Carrying a lower bound's operators from one molecule to another: 8 electrons in 6 orbitals of ethanethiol with its C2–S bond stretched to 2.95 Å

Ethanethiol (C₂H₆S, SMILES CCS, with its heavy atoms numbered from the left), with its C2–S bond stretched from 1.83 to 2.95 Å. Bond lengths in Å: C2–H7 1.09. We keep 8 electrons in 6 localized RHF/def2-SVP orbitals, and freeze the other 26. Filled in the mean field: 1 = σ(C2–H7), 2 = s(S), 3 = σ(C2–S), 4 = p(S). Empty: 5 = σ*(C2–S), 6 = σ*(C2–H7).

Let a_p and b_p remove an up and a down electron from orbital p, and E_pq = a_p†a_q + b_p†b_q. Then H = Σ h_pq E_pq + ½ Σ (pq|rs) (E_pq E_rs − δ_qr E_ps) is defined by these rounded integrals, with h_pq = h_qp and (pq|rs) = (qp|rs) = (rs|pq). Any others are set to zero. That can drop small repulsion integrals. With that and the rounding, this H is only a model of the active space. Energies are in millihartree.
h11 = −2628, h22 = −3060, h33 = −2569, h44 = −2604, h55 = −2344, h66 = −1718, h12 = −1, h13 = −54, h15 = −62, h16 = −127, h23 = −138, h24 = −1, h25 = 78, h26 = 5, h35 = 173, h36 = −12, h45 = −1, h56 = −92
(11|11) = 711, (11|22) = 163, (11|33) = 274, (11|44) = 162, (11|55) = 400, (11|66) = 640, (22|22) = 558, (22|33) = 353, (22|44) = 459, (22|55) = 279, (22|66) = 160, (33|33) = 382, (33|44) = 336, (33|55) = 359, (33|66) = 268, (44|44) = 469, (44|55) = 266, (44|66) = 159, (55|55) = 447, (55|66) = 393, (66|66) = 632
(13|13) = 12, (15|15) = 28, (16|16) = 153, (23|23) = 49, (24|24) = 89, (25|25) = 31, (34|34) = 18, (35|35) = 128, (36|36) = 9, (45|45) = 10, (56|56) = 22
(11|12) = −5, (11|13) = −10, (11|15) = −7, (11|16) = 9, (11|23) = 18, (11|25) = −19, (11|35) = 132, (11|36) = 24, (11|56) = −2, (22|13) = 8, (22|15) = 10, (22|16) = 9, (22|23) = −11, (22|25) = 8, (22|35) = −122, (22|36) = −7, (22|56) = 11, (33|13) = 13, (33|15) = 16, (33|16) = 42, (33|23) = 32, (33|25) = −24, (33|35) = −20, (33|56) = 9, (44|13) = 7, (44|15) = 9, (44|16) = 11, (44|23) = 6, (44|25) = −4, (44|35) = −103, (44|36) = −7, (44|56) = 9, (55|13) = 10, (55|15) = 11, (55|16) = 91, (55|23) = 19, (55|25) = −20, (55|35) = 82, (55|36) = 3, (66|12) = −4, (66|13) = −10, (66|15) = −5, (66|16) = −8, (66|23) = 16, (66|25) = −18, (66|35) = 129, (66|36) = 22, (66|56) = −5
(13|15) = 17, (13|16) = 12, (13|23) = 3, (13|25) = −2, (13|35) = 3, (13|36) = 5, (13|56) = 12, (15|16) = 6, (15|23) = 2, (15|25) = −2, (15|35) = 3, (15|36) = 10, (15|56) = 21, (16|23) = 2, (16|25) = −4, (16|35) = 42, (16|36) = −8, (16|56) = −3, (23|25) = −39, (23|26) = −2, (24|34) = 9, (24|45) = −6, (25|26) = 2, (25|35) = −5, (34|45) = −13, (35|36) = 8, (35|56) = −5, (36|56) = 12

E₀ is the lowest energy of this finite-basis H for 8 electrons with total spin 0. ⟨H⟩ is linear in the moments γ_pq = ⟨E_pq⟩ and Γ(pq|rs) = ⟨E_pq E_rs⟩ − δ_qr γ_ps, the spin-free one- and two-electron reduced density matrices (RDMs). As H is real, we can take the state to be real, with γ_pq = γ_qp and Γ(pq|rs) = Γ(rs|pq) = Γ(qp|sr). Minimizing ⟨H⟩ over all values of the moments that meet a chosen set of necessary conditions is a semidefinite program, and gives a lower bound (the variational 2-RDM method, or bootstrap).

Our operators are the excitations E_pq, the triplet excitations M_pq = √6 b_p†a_q, the singlet pairs S_pq = b_q a_p + b_p a_q, the triplet pairs T_pq = √6 a_q a_p, the hole pairs S† and T†, and c_p = √2 a_p and c†. The square roots only clear fractions. Averaging a state over all directions of its spin leaves γ and Γ unchanged, so we always do so, for trial states too. Then γ and Γ determine the averages of our operators' products. Normal ordering gives
⟨E_pq†E_rs⟩ = δ_pr γ_qs + Γ(qp|rs)
⟨M_pq†M_rs⟩ = 3δ_pr γ_qs − Γ(qp|rs) − 2Γ(qs|rp)
⟨S_pq†S_rs⟩ = Γ(pr|qs) + Γ(ps|qr)
For holes, add 2δ_pq w_rs + 2δ_rs w_pq − δ_ps w_rq − δ_rq w_ps to each Γ(pq|rs), where w = δ − γ.

The N-representability conditions that we impose are:
- Sum rules, two for the number of electrons and one for the total spin: Σ γ_pp = 8, Σ_r Γ(pq|rr) = 7γ_pq and Σ_r Γ(pr|rq) = −2γ_pq.
- Box bounds: 0 ≤ γ_pp ≤ 2, 0 ≤ Γ(pp|qq) ≤ 4, and any other γ is within ±1 and Γ within ±2.
- ⟨A†A⟩ ≥ 0 for each single operator A above.
- The square O†O has ⟨O†O⟩ ≥ 0 for every real combination O of the operators in a chosen basis, so that their moment matrix ⟨A†B⟩ is positive semidefinite. It has a block for each type of operator, and the constant 1 counts as type E. Complete blocks give the P (S, T), Q (S†, T†) and G (E, M) conditions.

This H is small enough to diagonalize, so we do that first. To make a trial state, we take the main kets of the exact lowest state, and optimize and round their amplitudes. This trial state, which we don't normalize, gives an upper bound. In its kets, pq creates the singlet pair a_p†b_q† + a_q†b_p†, and pp creates a_p†b_p†.
ψ = 100|11 22 33 44⟩ − 30|11 22 44 55⟩ + 9|11 22 35 44⟩ − 9|22 33 44 66⟩ − 3|11 23 44 55⟩ − 3|16 22 35 44⟩ + 3|22 44 55 66⟩ − 2|11 22 44 56⟩ − 2|11 25 33 44⟩ − 2|11 33 44 55⟩ − 2|15 22 36 44⟩ + 2|16 22 44 55⟩ − 2|22 33 44 55⟩ − |16 22 33 44⟩ − |22 35 44 66⟩
Its energy is U ≈ −13007.212, and its correlation energy, counted from its first ket, is 57. The orbitals hold 1.98, 2.00, 1.82, 2.00, 0.19 and 0.02 electrons, each rounded separately. By the gap we mean U minus the lower bound, and by a gain or loss a rise or fall of the lower bound. We also solve with complete blocks beforehand, and use that bound and E₀ to judge our progress and decide when to stop.

We start from 15 operators, and add 28 by a quick search that, after each solve, takes the candidate with the highest estimated gain per operator. That gives this basis:
Complete blocks: T†
Block M: M11, M35, M44, M53, M55
Block S: all but S14, S22, S23, S24, S25, S34, S44, S45 and S46
Block S†: S11†, S13†, S15†, S22†, S23†, S25†, S26†, S33†, S35†, S44†, S55†
The bound is then −13168.0.

At each step we look for single operators or small groups that would rule out the current minimizer, and shortlist them, mainly by cheap estimates that use ψ. We try each candidate by solving again, and keep the one that raises the bound most per operator. Those that we show or work through are picked afterwards: the winner, and a sample that favours large gains and violations. Choices are made before rounding, and ties or very near ties are broken arbitrarily. Gains, losses and computed bounds follow from the rounded gaps, so a very small gain or loss shows as zero. Moments, matrix entries, weights and other diagnostics are each rounded from unrounded values, so they can disagree in the last digits, or show as zero when small. Numbers are computed in floating point unless they are called proved. Proved bounds are rounded outwards, and the windows between them come from the printed numbers, as do percentages. By the minimizer we mean the optimal moments, taken near their analytic centre if they aren't unique.

In tables, O combines the new operators, and perhaps some already in the basis, so that its square has a negative average at the minimizer.

Steps 1 to 17, showing only what we keep:
step | gap | add | O | ⟨O†O⟩ | in ψ | gain
1 | 160.8 | S12† | S12† + S23† | −7.9 | <0.01 | 22.8
2 | 138.0 | S56† | S22† + 0.8 S56† | −5.5 | 1.2 | 16.7
3 | 121.3 | S36† | S22† − 0.9 S36† | −6.7 | 0.15 | 17.8
4 | 103.5 | S66† | S11† + 0.2 S66† | −0.20 | 0.049 | 17.8
5 | 85.7 | S34†, S45† | S34† − 0.8 S45† | −0.90 | 0 | 32.3
6 | 53.4 | S16† | S16† + 0.9 S13† | −0.43 | 0.011 | 8.7
7 | 44.7 | E16, E35, E53, E61 | E16 + 0.9 E35 + 0.5 E53 + 0.4 E61 | −0.85 | 0.26 | 22.1
8 | 22.62 | E55 | E16 + 0.4 E55 + 0.2 E61 | −0.10 | 0.061 | 10.64
9 | 11.98 | M16 | M44 + 0.9 M16 | −0.30 | 0.042 | 2.39
10 | 9.59 | M25 | M25 + 0.9 M55 | −0.76 | 0.022 | 1.92
11 | 7.67 | M61 | M16 + 0.7 M44 − 0.1 M61 | −0.029 | 0.0029 | 0.61
12 | 7.06 | E52 | E16 + 0.1 E55 + 0.1 E61 − 0.06 E52 + 0.06 E53 | −0.0066 | 0.0094 | 0.57
13 | 6.49 | S46† | S46† − 0.9 S34† + 0.7 S45† | −0.086 | 0 | 0.44
14 | 6.05 | S14† | S14† + S15† | −0.33 | 0.015 | 0.30
15 | 5.75 | M52 | M25 − 0.8 M35 + 0.7 M11 + 0.29 M53 − 0.05 M52 | −0.011 | 0.010 | 0.11
16 | 5.64 | E66 | E16 + 0.1 E61 − 0.1 E66 + 0.09 E55 + 0.055 E53 − 0.01 E52 | −0.00029 | 0.0022 | 0.12
17 | 5.52 | E11, E22, E33, E45 | E45 + 0.7 E22 − 0.5 E11 − 0.2 E33 | −0.15 | 0.026 | 0.52

With 24 operators added, the gap is 5.00. We stop here, and accept this gap against the 2.741 that complete blocks would leave. We try removing each operator in turn, and drop E22, E45, M16, M44, M52 and S12, which add little. The gap is then 5.27.

The dual solution is a certificate: it writes ⟨H⟩ as the bound plus nonnegative terms, such as weighted squares. A term's slack is its value in ψ, so the slacks add up to the gap and show where the bound, or ψ, falls short. In a tight certificate, an operator's square can therefore have a large weight only if the operator nearly annihilates ψ. A certificate's split into squares isn't unique, so squares that we quote in different places can come from different splits.

The sum-of-squares certificate for the conditions that we chose, rounded to rational numbers and verified in exact arithmetic, proves E₀ ≥ −13012.49. These are some of its main squares:
weight | operator | slack
404 | E16 + 0.15 E55 − 0.14 E66 + 0.1 E61 + … | 0.4
135 | S11† + 0.1 S66† − 0.07 S15† + 0.06 S35† + … | 0.4
52 | E35 + 0.39 E66 − 0.38 E33 + 0.31 E53 + … | 0.3
44 | S66 + 0.26 S16 + 0.15 S36 + 0.13 S35 + … | 0.2
To see why E16 and E61 go together, note that E16|22 33 44 66⟩ = E61|11 22 33 44⟩. These kets have amplitudes −9 and 100 in ψ, so they cancel in E16 + 0.09 E61. Its square averages to 0.0047 in ψ, against 0.021 for E16 alone.
Note that S11†|22 33 44 66⟩ = S66†|11 22 33 44⟩. These kets have amplitudes −9 and 100 in ψ, so they cancel in S11† + 0.09 S66†. Its square averages to 0.0016 in ψ, against 0.034 for S11† alone.
Note that E35|11 22 44 55⟩ = E53|11 22 33 44⟩. These kets have amplitudes −30 and 100 in ψ, so they cancel in E35 + 0.3 E53. Its square averages to 0.038 in ψ, against 0.20 for E35 alone.

With the trial state, we have proved −13012.49 ≤ E₀ ≤ −13007.21, a window of 5.28, or 9.3% of ψ's correlation energy. Our earlier diagonalization gave E₀ ≈ −13008.21, so the lower bound is off by 4.28 and the upper by 1.00.

The next molecule: Formic anhydride (C₂H₂O₃, SMILES O=COC=O, with its heavy atoms numbered from the left), with its O3–C4 bond stretched from 1.36 to 1.55 Å. It lies in the xy plane. Bond lengths in Å: C2–O3 1.36. We keep 8 electrons in 6 localized RHF/6-31G orbitals, and freeze the other 30. Filled in the mean field: 1 = σ(C2–O3), 2 = pz(O3), 3 = σ(O3–C4), 4 = p(O5). Empty: 5 = σ*(O3–C4), 6 = σ*(C2–O3). We choose molecules whose active orbitals, when localized, have the same pattern of σ and π bonds, if any. We number each one's orbitals to match the last as well as we can, by their integrals and mean-field density, and carry each operator over by those numbers. H now has these integrals:
h11 = −4598, h22 = −4089, h33 = −4502, h44 = −2764, h55 = −3247, h66 = −3034, h13 = −342, h14 = −12, h15 = 11, h16 = 643, h34 = −9, h35 = −560, h36 = 49, h45 = −205, h46 = 3, h56 = −52
(11|11) = 828, (11|22) = 627, (11|33) = 548, (11|44) = 217, (11|55) = 442, (11|66) = 698, (22|22) = 701, (22|33) = 604, (22|44) = 225, (22|55) = 486, (22|66) = 535, (33|33) = 767, (33|44) = 291, (33|55) = 629, (33|66) = 471, (44|44) = 731, (44|55) = 377, (44|66) = 203, (55|55) = 620, (55|66) = 387, (66|66) = 666
(12|12) = 59, (13|13) = 36, (15|15) = 24, (16|16) = 175, (23|23) = 54, (25|25) = 19, (26|26) = 24, (34|34) = 8, (35|35) = 166, (36|36) = 21, (45|45) = 54, (56|56) = 15
(11|13) = 46, (11|14) = −5, (11|15) = −29, (11|16) = −95, (11|34) = 25, (11|35) = 146, (11|36) = −33, (11|45) = 49, (11|46) = −6, (11|56) = 23, (22|13) = 32, (22|15) = −17, (22|16) = −149, (22|34) = 26, (22|35) = 157, (22|36) = −6, (22|45) = 55, (22|56) = 30, (33|13) = 38, (33|14) = 8, (33|15) = 25, (33|16) = −136, (33|34) = 12, (33|35) = 105, (33|36) = −3, (33|45) = 75, (33|56) = 16, (44|13) = 4, (44|14) = 6, (44|15) = 18, (44|16) = −13, (44|34) = −6, (44|35) = −58, (44|45) = −113, (44|46) = 12, (44|56) = −6, (55|13) = 8, (55|14) = 8, (55|15) = 24, (55|16) = −103, (55|34) = −7, (55|35) = 3, (55|36) = 6, (55|45) = 55, (55|56) = 16, (66|13) = 27, (66|14) = −6, (66|15) = −26, (66|16) = −21, (66|34) = 20, (66|35) = 121, (66|36) = −25, (66|45) = 39, (66|46) = −7, (66|56) = 19
(12|23) = 28, (12|25) = 8, (12|26) = −25, (13|14) = 4, (13|15) = 17, (13|16) = −18, (13|34) = 4, (13|35) = 25, (13|36) = −22, (13|46) = −3, (13|56) = −14, (14|15) = 5, (14|35) = −3, (14|56) = −3, (15|16) = 6, (15|34) = −5, (15|35) = −20, (15|36) = −12, (15|45) = 3, (15|56) = −15, (16|34) = −11, (16|35) = −66, (16|36) = −3, (16|45) = −18, (16|46) = −4, (16|56) = −19, (23|24) = 5, (23|25) = 24, (23|26) = −11, (24|25) = 3, (25|26) = −4, (34|35) = 33, (34|45) = −5, (35|36) = −6, (35|45) = 7, (35|56) = 14, (36|46) = 3, (36|56) = 13, (45|46) = −3, (45|56) = 4

As before, we first diagonalize H, solve with complete blocks, and make a trial state:
ψ = 500|11 22 33 44⟩ − 47|11 22 44 55⟩ − 36|22 33 44 66⟩ − 16|11 22 33 55⟩ − 10|13 22 44 55⟩ + 9|16 22 35 44⟩ − 6|11 33 44 66⟩ + 5|11 22 34 55⟩ − 5|11 33 44 55⟩ + 5|16 22 33 45⟩ − 5|22 33 44 55⟩ − 4|11 22 35 44⟩ − 4|11 22 44 66⟩ − 4|13 22 44 56⟩ − 4|13 22 44 66⟩ + 4|22 44 55 66⟩ + 3|11 22 33 45⟩ + 3|11 22 36 44⟩ − 2|11 22 33 46⟩ + 2|11 22 33 56⟩ + 2|11 33 44 56⟩ + 2|16 22 33 44⟩ − 2|22 33 44 56⟩ − |16 22 33 55⟩ + |16 22 44 55⟩ + |22 33 55 66⟩
Its energy is U ≈ −19183.132, and its correlation energy, counted from its first ket, is 38. The orbitals hold 1.99, 2.00, 1.98, 2.00, 0.02 and 0.01 electrons.

With the same 61 operators, the bound is −19201.79 and the gap is 18.66. This is what removing some of them would lose, for the last H and for this one:
operator | loss before | loss now
E53 | 22.22 | 15.3
M25 | 1.99 | 0.00
M35 | 0.35 | 0.00
S33 | 0.31 | 0.33
S14† | 0.22 | 274.7
T45† | 45.4 | 172.2

Steps 1 to 4, showing only what we keep:
step | gap | add | O | ⟨O†O⟩ | in ψ | gain
1 | 18.66 | E45 | E45 − 0.9 E66 | −0.19 | 0.023 | 7.43
2 | 11.23 | E54 | E16 − 0.7 E45 − 0.1 E54 + 0.1 E61 − 0.07 E53 | −0.025 | 0.0083 | 3.52
3 | 7.71 | S46 | S46 − S66 | −0.37 | 0.035 | 1.05
4 | 6.66 | S44 | S55 + 0.1 S33 − 0.06 S13 + 0.05 S44 | −0.0078 | 0.0042 | 0.76

If a square averages to −v at the minimizer, forcing it up to zero should raise the bound by about kv²/2, where k is its stiffness. A new operator often gains more than that, since it allows other squares too. One extra solve gives the stiffness of every square: 1/k = gᵀ(∇²Φ)⁻¹g, where g is the gradient of that average with respect to the independent moments, and Φ = −μ Σ log det is the interior-point solver's barrier, summed over the blocks and scalar inequalities, at the central path's point with μ = gap/200.

Step 5. The gap is 5.90. We try 29 candidates, and show 10.
Slack in each block or other part of the certificate, leaving out any that rounds to zero: E 0.9, M 0.4, S 1.2, S† 2.4, T† 1.0.
(a) For A = M33 and B = M11,
⟨A†A⟩ = 3γ33 − 3Γ(33|33) = 0.005
⟨A†B⟩ = −Γ(11|33) − 2Γ(13|31) = −0.0117, ⟨B†B⟩ = 3γ11 − 3Γ(11|11) = 0.008
So O = A + 0.9B has ⟨O†O⟩ = −0.010, against 0.0092 in ψ.
Adding M33 would give the enlarged matrix the lowest eigenvalue −0.0062, whose eigenvector's square has stiffness 8900, which suggests a gain of 0.17. It gains 0.25.
(b) The minimizer has Γ(35|53) = −0.007 (−0.002 in ψ; coefficient 166 in ⟨H⟩, counting every term with this moment). For A = E35, B = E53, C = E61 and D = E51,
⟨A†A⟩ = γ55 + Γ(35|53) = 0.02331
⟨A†B⟩ = Γ(35|35) = −0.1894, ⟨B†B⟩ = γ33 + Γ(35|53) = 1.971
⟨A†C⟩ = Γ(16|35) = 0.0913, ⟨B†C⟩ = Γ(16|53) = −0.017, ⟨C†C⟩ = γ11 + Γ(16|61) = 1.98
⟨A†D⟩ = Γ(15|35) = 0.0572, ⟨B†D⟩ = γ13 + Γ(15|53) = 0.002, ⟨C†D⟩ = Γ(15|61) = 0.00, ⟨D†D⟩ = γ11 + Γ(15|51) = 1.96
So O = A + 0.1B − 0.05C − 0.03D has ⟨O†O⟩ = −0.00055, against 0.0010 in ψ.
Adding E51 would give eigenvalue −0.0020 and stiffness 140000, so we expect 0.28. It gains 0.61.
(c) The minimizer has Γ(24|62) = 0.05 (0.01 in ψ; coefficient 0 in ⟨H⟩) and Γ(22|46) = 0.001 (−0.016 in ψ; coefficient 0 in ⟨H⟩). For A = S24† and B = S26†,
⟨A†A⟩ = 2 − γ22 − γ44 + Γ(22|44) + Γ(24|42) = 0
⟨A†B⟩ = −γ46 + Γ(22|46) + Γ(24|62) = 0.071, ⟨B†B⟩ = 2 − γ22 − γ66 + Γ(22|66) + Γ(26|62) = 0.00
So O = A − B has ⟨O†O⟩ = −0.14, against less than 0.001 in ψ.
Adding S24† would give eigenvalue −0.073 and stiffness 60, so we expect 0.16. It gains 0.41.
Gains from other candidates: E24 and E25 → 0.08; E34 → 0.09; E44 → 0.38; E63 → 0.19; M46 → 0.19; S22 → 0.38; S34 → 0.26.
We keep E51, which moves an electron from σ(C2–O3) to σ*(O3–C4).

Step 6. The gap is 5.29. We try 28 candidates, and show 7.
Terms with most slack, taking at most one from each block: the square of S22† + 0.64 S11† + 0.63 S33† + 0.41 S13† + … with weight 73 has 0.8; the square of S36 − 0.63 S55 − 0.42 S66 + 0.35 S35 + … with weight 28 has 0.5; the square of T35† + 0.78 T16† + 0.38 T46† − 0.2 T14† + … with weight 111 has 0.37.
(a) The minimizer has Γ(16|16) = −0.1587 (−0.143 in ψ; coefficient 175 in ⟨H⟩), Γ(26|26) = −0.065 (−0.02 in ψ; coefficient 24 in ⟨H⟩), Γ(36|36) = −0.047 (−0.016 in ψ; coefficient 21 in ⟨H⟩), Γ(11|11) = 1.98, Γ(12|12) = 0.01, Γ(13|13) = 0.01, Γ(22|22) = 2.00, Γ(23|23) = 0.01, Γ(33|33) = 1.98 and Γ(66|66) = 0.01468. For O = S66 + 0.08 S11 + 0.03 S22 + 0.02 S33,
⟨O†O⟩ = 2Γ(66|66) + 0.0128Γ(11|11) + 0.0018Γ(22|22) + 0.0008Γ(33|33) + 0.32Γ(16|16) + 0.12Γ(26|26) + 0.08Γ(36|36) + 0.0096Γ(12|12) + 0.0064Γ(13|13) + 0.0024Γ(23|23) = 0.0599 (diagonal) − 0.0622 (cross terms) = −0.0023, against 0.0027 in ψ.
Adding S22 would give eigenvalue −0.0063 and stiffness 16000, so we expect 0.32. It gains 0.34.
(b) The minimizer has Γ(15|51) = −0.0260 (−0.0231 in ψ; coefficient 24 in ⟨H⟩) and Γ(11|55) = 0.0414 (0.0445 in ψ). For A = M11, B = M55 and C = M13,
⟨A†A⟩ = 3γ11 − 3Γ(11|11) = 0.0067
⟨A†B⟩ = −Γ(11|55) − 2Γ(15|51) = 0.0106, ⟨B†B⟩ = 3γ55 − 3Γ(55|55) = 0.017
⟨A†C⟩ = 3γ13 − 3Γ(11|13) = 0.0091, ⟨B†C⟩ = −Γ(13|55) − 2Γ(15|53) = −0.003, ⟨C†C⟩ = 3γ33 − 2Γ(11|33) − Γ(13|31) = 0.026
So O = A − 0.6B − 0.4C has ⟨O†O⟩ = −0.0045, against 0.013 in ψ.
Adding M13 would give eigenvalue −0.0031 and stiffness 12000, so we expect 0.06. It gains 0.12.
Gains from other candidates: S24† → 0.36; E44 → 0.36; E46 → 0.23; M46 → 0.21; S34 → 0.22.
We keep S24†, which puts a singlet pair into pz(O3) and p(O5). Since S24† puts an electron into the nearly full pz(O3), it nearly annihilates ψ, and its square averages to about 0 there. The new certificate has S24† in the square of S24† + 0.31 S25† − 0.3 S23† − 0.09 S26† + …, with weight 19, and its cross terms with S24† supply 3.6 of the coefficient 6 of γ46 in ⟨H⟩.

Step 7. The gap is 4.93. We try 29 candidates, and show 12.
(a) The minimizer has Γ(16|16) = −0.157 (−0.143 in ψ; coefficient 175 in ⟨H⟩) and Γ(15|36) = 0.03 (−0.02 in ψ; coefficient −24 in ⟨H⟩). For A = M16, B = M61 and C = M53,
⟨A†A⟩ = 3γ66 − 2Γ(11|66) − Γ(16|61) = 0.0346
⟨A†B⟩ = −3Γ(16|16) = 0.470, ⟨B†B⟩ = 3γ11 − 2Γ(11|66) − Γ(16|61) = 5.94
⟨A†C⟩ = −2Γ(15|36) − Γ(16|35) = −0.16, ⟨B†C⟩ = −2Γ(13|56) − Γ(16|53) = −0.02, ⟨C†C⟩ = 3γ33 − 2Γ(33|55) − Γ(35|53) = 5.90
So O = A − 0.08B + 0.03C has ⟨O†O⟩ = −0.0068, against 0.0038 in ψ.
Adding M16 would give eigenvalue −0.012 and stiffness 1700, so we expect 0.12. It gains 0.27.
(b) The minimizer has Γ(26|26) = −0.064 (−0.02 in ψ; coefficient 24 in ⟨H⟩), Γ(16|16) = −0.1567 (−0.143 in ψ; coefficient 175 in ⟨H⟩), Γ(36|36) = −0.048 (−0.016 in ψ; coefficient 21 in ⟨H⟩), Γ(11|11) = 1.98, Γ(12|12) = 0.01, Γ(13|13) = 0.01, Γ(22|22) = 2.00, Γ(23|23) = 0.01, Γ(33|33) = 1.98 and Γ(66|66) = 0.01442. For O = S66 + 0.08 S11 + 0.03 S22 + 0.02 S33,
⟨O†O⟩ = 2Γ(66|66) + 0.0128Γ(11|11) + 0.0018Γ(22|22) + 0.0008Γ(33|33) + 0.32Γ(16|16) + 0.12Γ(26|26) + 0.08Γ(36|36) + 0.0096Γ(12|12) + 0.0064Γ(13|13) + 0.0024Γ(23|23) = 0.0594 (diagonal) − 0.0615 (cross terms) = −0.0021, against 0.0027 in ψ.
Adding S22 would give eigenvalue −0.0060 and stiffness 17000, so we expect 0.31. It gains 0.33.
Gains from other candidates: E36 → 0.23; E44 → 0.32; E46, E56 and E65 → 0.23; M22 → 0.13; M44 → 0.05; M45 → 0.10; M46 → 0.05; M46 and M65 → 0.09; S14 → 0.04; S45 → 0.05.
We keep S22, which takes a singlet pair from pz(O3).

Steps 8 to 10, showing only what we keep:
step | gap | add | O | ⟨O†O⟩ | in ψ | gain
8 | 4.60 | E44 | E16 − 0.15 E33 + 0.15 E44 + 0.08 E61 − 0.045 E53 − 0.02 E54 | −0.00064 | 0.0012 | 0.34
9 | 4.26 | S34 | S66 + 0.08 S11 + 0.04 S34 + 0.03 S33 − 0.02 S13 + 0.02 S22 | −0.0020 | 0.0057 | 0.25
10 | 4.01 | M33 | M33 + 0.9 M11 | −0.010 | 0.0092 | 0.18

With 10 operators added, the gap is 3.83. We stop here to keep the program small. We try removing each operator in turn, and drop E52, M25, M35, M53, M61 and S26, which add little. The gap is then 3.92.

The sum-of-squares certificate for the conditions that we chose, rounded to rational numbers and verified in exact arithmetic, proves E₀ ≥ −19187.06. These are some of its main squares:
weight | operator | slack
496 | E16 − 0.16 E35 + 0.09 E61 − 0.08 E33 + … | 0.24
330 | E35 + 0.16 E11 − 0.13 E44 + 0.1 E53 + … | 0.13
218 | S11† + 0.08 S66† + 0.07 S22† + 0.06 S13† + … | 0.08
140 | S33† − 0.15 S34† + 0.12 S45† + 0.1 S55† + … | 0.13
Note that E16|22 33 44 66⟩ = E61|11 22 33 44⟩. These kets have amplitudes −36 and 500 in ψ, so they cancel in E16 + 0.072 E61. Its square averages to 0.0049 in ψ, against 0.015 for E16 alone.

With the trial state, we have proved −19187.06 ≤ E₀ ≤ −19183.13, a window of 3.93, or 10% of ψ's correlation energy. Our earlier diagonalization gave E₀ ≈ −19183.30, so the lower bound is off by 3.76 and the upper by 0.17.

Here is a summary, with the gap that each H has if we give it the final basis, or complete blocks:
molecule | gap at first | added | dropped | kept | gap then | with the final basis | with complete blocks
1 | 160.8 | 24 | 6 | 61 | 5.27 | 5.90 | 2.741
2 | 18.66 | 10 | 6 | 65 | 3.92 | 3.92 | 1.186